⁷²Se in Elliott's model with spin–orbit coupling: Casimir bounds

⁷²Se is modelled as 14 protons and 18 neutrons in the pf shell, a finite basis of ten oscillator orbitals, outside ⁴⁰Ca. In MeV,
H = −0.01 Q·Q − Σl·s,
where Q = Σ √(16π/5) r²Y₂ is Elliott's quadrupole operator within the shell (oscillator length 1), and Σl·s is the spin–orbit coupling. Bound the ground-state energy E.

Bounds are rounded outwards (lower ones down, upper ones up). Gaps come from the printed numbers.

E is at least the sum of the terms' separate minima, which group theory bounds. Q·Q = 4C − 3L(L + 1) ≤ 4C, with the SU(3) Casimir C = λ² + μ² + λμ + 3λ + 3μ. The orbital symmetry is a Young diagram of 32 boxes, with at most four columns (for the four spin–isospin states), the first two holding at least 18. Its greatest C comes from giving its rows to orbitals (n_z, n_x, n_y) in an extreme order, with λ = Σ(n_z − n_x) and μ = Σ(n_x − n_y). For [4 4 4 4 4 4 4 2 2],
4·(3,0,0) + 4·(2,1,0) + 4·(1,2,0) + 4·(2,0,1) + 4·(0,3,0) + 4·(1,1,1) + 4·(0,2,1) + 2·(1,0,2) + 2·(0,1,2) = (38, 38, 20), so (λ, μ) = (0, 18) and C = 378.
Another order gives 4·(3,0,0) + 4·(2,1,0) + 4·(2,0,1) + 4·(1,2,0) + 4·(1,1,1) + 4·(1,0,2) + 4·(0,3,0) + 2·(0,2,1) + 2·(0,1,2) = (40, 34, 22), so (λ, μ) = (6, 12) and C = 306.
The best eight of the 13 diagrams are:
diagram | quanta | (λ, μ) | C | −0.04 C
[4 4 4 4 4 4 4 2 2] | (38, 38, 20) | (0, 18) | 378 | −15.12
[4 4 4 4 4 4 3 3 2] | 4·(3,0,0) + 4·(2,1,0) + 4·(2,0,1) + 4·(1,2,0) + 4·(1,1,1) + 4·(0,3,0) + 3·(1,0,2) + 3·(0,2,1) + 2·(0,1,2) = (39, 36, 21) | (3, 15) | 333 | −13.32
[4 4 4 4 4 4 4 2 1 1] | 4·(3,0,0) + 4·(2,1,0) + 4·(1,2,0) + 4·(2,0,1) + 4·(0,3,0) + 4·(1,1,1) + 4·(0,2,1) + 2·(1,0,2) + (0,1,2) + (0,0,3) = (38, 37, 21) | (1, 16) | 324 | −12.96
[4 4 4 4 4 4 3 3 1 1] | 4·(3,0,0) + 4·(2,1,0) + 4·(2,0,1) + 4·(1,2,0) + 4·(1,1,1) + 4·(0,3,0) + 3·(1,0,2) + 3·(0,2,1) + (0,1,2) + (0,0,3) = (39, 35, 22) | (4, 13) | 288 | −11.52
[4 4 4 4 4 4 3 2 2 1] | 4·(3,0,0) + 4·(2,1,0) + 4·(1,2,0) + 4·(2,0,1) + 4·(0,3,0) + 4·(1,1,1) + 3·(0,2,1) + 2·(1,0,2) + 2·(0,1,2) + (0,0,3) = (38, 36, 22) | (2, 14) | 276 | −11.04
[4 4 4 4 4 3 3 3 3] | 4·(3,0,0) + 4·(2,1,0) + 4·(1,2,0) + 4·(2,0,1) + 4·(0,3,0) + 3·(1,1,1) + 3·(0,2,1) + 3·(1,0,2) + 3·(0,1,2) = (38, 36, 22) | (2, 14) | 276 | −11.04
[4 4 4 4 4 3 3 3 2 1] | 4·(3,0,0) + 4·(2,1,0) + 4·(1,2,0) + 4·(2,0,1) + 4·(0,3,0) + 3·(1,1,1) + 3·(0,2,1) + 3·(1,0,2) + 2·(0,1,2) + (0,0,3) = (38, 35, 23) | (3, 12) | 234 | −9.36
[4 4 4 4 4 4 2 2 2 2] | 4·(3,0,0) + 4·(2,1,0) + 4·(2,0,1) + 4·(1,2,0) + 4·(1,1,1) + 4·(0,3,0) + 2·(1,0,2) + 2·(0,2,1) + 2·(0,1,2) + 2·(0,0,3) = (38, 34, 24) | (4, 10) | 198 | −7.92

Next, l·s is 3/2 in f7/2, 1/2 in p3/2, −1 in p1/2 and −2 in f5/2. Filling in that order with protons and with neutrons, Σl·s ≤ [8·(3/2) + 4·(1/2) + 2·(−1)] + [8·(3/2) + 4·(1/2) + 2·(−1) + 4·(−2)] = 16. Together, E ≥ −15.12 − 1·16 = −31.12 MeV.

The density-matrix conditions DQG (⟨O†O⟩ ≥ 0 for O quadratic in the nucleon operators) and T1, T2 (⟨O†O + OO†⟩ ≥ 0 for cubic O), averaged over isospin with ⟨T²⟩ ≥ 6, treat the terms together. The caps Q·Q ≤ 1512 and Σl·s ≤ 16 can be added to them. Gaps to the best upper bound are shares of the quadrupole energy's cap, 15.12 MeV, and the relaxations' means are uncertified.
method | bound | gap | ⟨Q·Q⟩ | ⟨Σl·s⟩ | time
separate minima | ≥ −31.12 | 79% | – | – | –
DQG | ≥ −22.10 | 19% | 1211.55 | 9.98 | 0.3 s
DQG, caps | ≥ −22.10 | 19% | 1211.55 | 9.98 | 0.3 s
DQG, T1, T2 | ≥ −20.90 | 12% | 1050.01 | 10.39 | 33 s
DQG, T1, T2, caps | ≥ −20.90 | 12% | 1050.01 | 10.39 | 30 s
Hartree–Fock | ≤ −19.16 | – | 962.96 | 9.54 | 0.4 s

With T1 and T2, the caps add nothing to these digits. In the best trial state, the terms fall short of their caps by 0.01·(1512 − 962.96) ≈ 5.49 MeV (Q·Q) and 1·(16 − 9.54) ≈ 6.46 MeV (Σl·s). In all, −20.90 ≤ E ≤ −19.16 MeV, with the lower bound from the row for DQG, T1 and T2, whose own certificate isn't printed.